Rydberg blockade on a king's graph with vacancies (19 atoms), at detuning Δ = 1.5

19 atoms sit on a square grid of spacing 1 (dots are empty):
  .  1  2  3  4
  .  .  5  6  7
  .  .  8  9 10
 11 12 13 14 15
  . 16 17 18 19
A radius of 1.6 blockades 48 pairs. No such pair may be doubly excited. In units of half the Rabi frequency, H = −Σ σˣᵢ − Δk on the allowed configurations, where k counts excited atoms and Δ = 1.5. Bound the lowest energy E₀.

Bounds, including those on Hψ/ψ, ⟨k⟩ and the cliques' levels, are rounded outwards (lower ones down, upper ones up). Widths come from the printed bounds.

Keeping the blockade only inside the cliques {1,2,5}, {3,4,6,7}, {8}, {9,10}, {11}, {12,13,16,17}, {14,15,18,19} enlarges the space, which can only lower the energy. Each clique is then a superatom whose drive grows as √size, with lowest level −(1.5 + √(2.25 + 4×4))/2 > −2.887, −(1.5 + √(2.25 + 4×3))/2 > −2.638, −(1.5 + √(2.25 + 4×2))/2 > −2.351 and −(1.5 + √(2.25 + 4×1))/2 = −2, so E₀ ≥ −3×2.887 − 2.638 − 2.351 − 2×2 = −17.65.

Off-diagonal elements are ≤ 0, so E₀ ≥ min Hψ/ψ for any ψ > 0 (Barta). The N(k) configurations with k excitations leave at most F(k) atoms free to be excited. Take ψ = 0.94ᵏ. Then Hψ/ψ (last column) is lowest for an excited set that leaves the most free:
k | N | such a set | its free atoms | F | −k/0.94 − 1.5k − 0.94F ≥
0 | 1 | {} | {1…19} | 19 | −17.86
1 | 19 | {1} | {3,4,6…19} | 16 | −17.61
2 | 123 | {1,11} | {3,4,6…10,13,14,15,17,18,19} | 13 | −17.35
3 | 339 | {11,17,19} | {1…10} | 10 | −17.1
4 | 409 | {1,11,17,19} | {3,4,6…10} | 7 | −16.84
5 | 205 | {1,8,11,17,19} | {3,4,7,10} | 4 | −16.58
6 | 43 | {1,8,10,11,17,19} | {3,4} | 2 | −17.27
7 | 3 | {1,3,8,10,11,17,19} | {} | 0 | −17.95
So this ψ gives E₀ ≥ −17.95. From above, ψ = 1.5ᵏ weights the rows by N×2.25ᵏ ≈ 1, 42.8, 623, 3861, 10,482, 11,821, 5579, 876. The unrounded weights give ⟨k⟩ ≥ 4.611, so E₀ ≤ −(1.5 + 2/1.5)⟨k⟩ ≤ −13.06.

Now let ψ be any function of k. Barta gives E₀ ≥ −16.97 if every ratio r(k) = ψ(k+1)/ψ(k) has F(k)r(k) ≤ 16.97 − 1.5k − k/r(k−1). Rounding each down:
  r(0) = 16.97/19 → 0.893
  r(1) = (16.97 − 1.5 − 1/0.893)/16 → 0.896
  r(2) = (16.97 − 3 − 2/0.896)/13 → 0.902
  r(3) = (16.97 − 4.5 − 3/0.902)/10 → 0.914
  r(4) = (16.97 − 6 − 4/0.914)/7 → 0.941
  r(5) = (16.97 − 7.5 − 5/0.941)/4 → 1.039
  r(6) = (16.97 − 9 − 6/1.039)/2 → 1.097
and finally 16.97 − 10.5 − 7/1.097 ≈ 0.089 ≥ 0. This is a tridiagonal eigenproblem with squared off-diagonals (k+1)F(k) = 19, 32, 39, 40, 35, 24, 14. Rayleigh's upper bound replaces F(k) by its mean (k+1)N(k+1)/N(k), giving 19, 2²×123/19 ≈ 25.9, 3²×339/123 ≈ 24.8, 4²×409/339 ≈ 19.3, 5²×205/409 ≈ 12.5, 6²×43/205 ≈ 7.55, 7²×3/43 ≈ 3.42.

Barta's and Rayleigh's bounds, each optimized separately, with parameters counted after symmetry and widths relative to the 4.1764 that driving provably gains below −10.5:
  ψ(k), from the two tridiagonal eigenvalues (7 parameters): [−16.9604, −13.2720], 88%
  a factor per excited atom (19 parameters, 0.1 s): [−15.9202, −14.6485], 30%
  × a function of k (25 parameters, 0.1 s): [−15.3073, −14.6527], 16%
  × a factor per free atom (40 parameters, 0.6 s): [−14.8120, −14.6741], 3.3%
  × pair factors at distance 2 in the blockade graph (88 parameters, 3 s): [−14.7507, −14.6747], 1.8%
  eigenvector (all 1142 configurations): [−14.6765, −14.6764]

Elsewhere ψ(k) gives [−4.09, −3.70] at Δ = −4, [−10.99, −8.50] at Δ = 0, [−19.47, −15.91] at Δ = 2 and [−140.70, −140.17] at Δ = 20. For large Δ the ends approach −7Δ − 14/Δ and −7Δ − 3.42/Δ.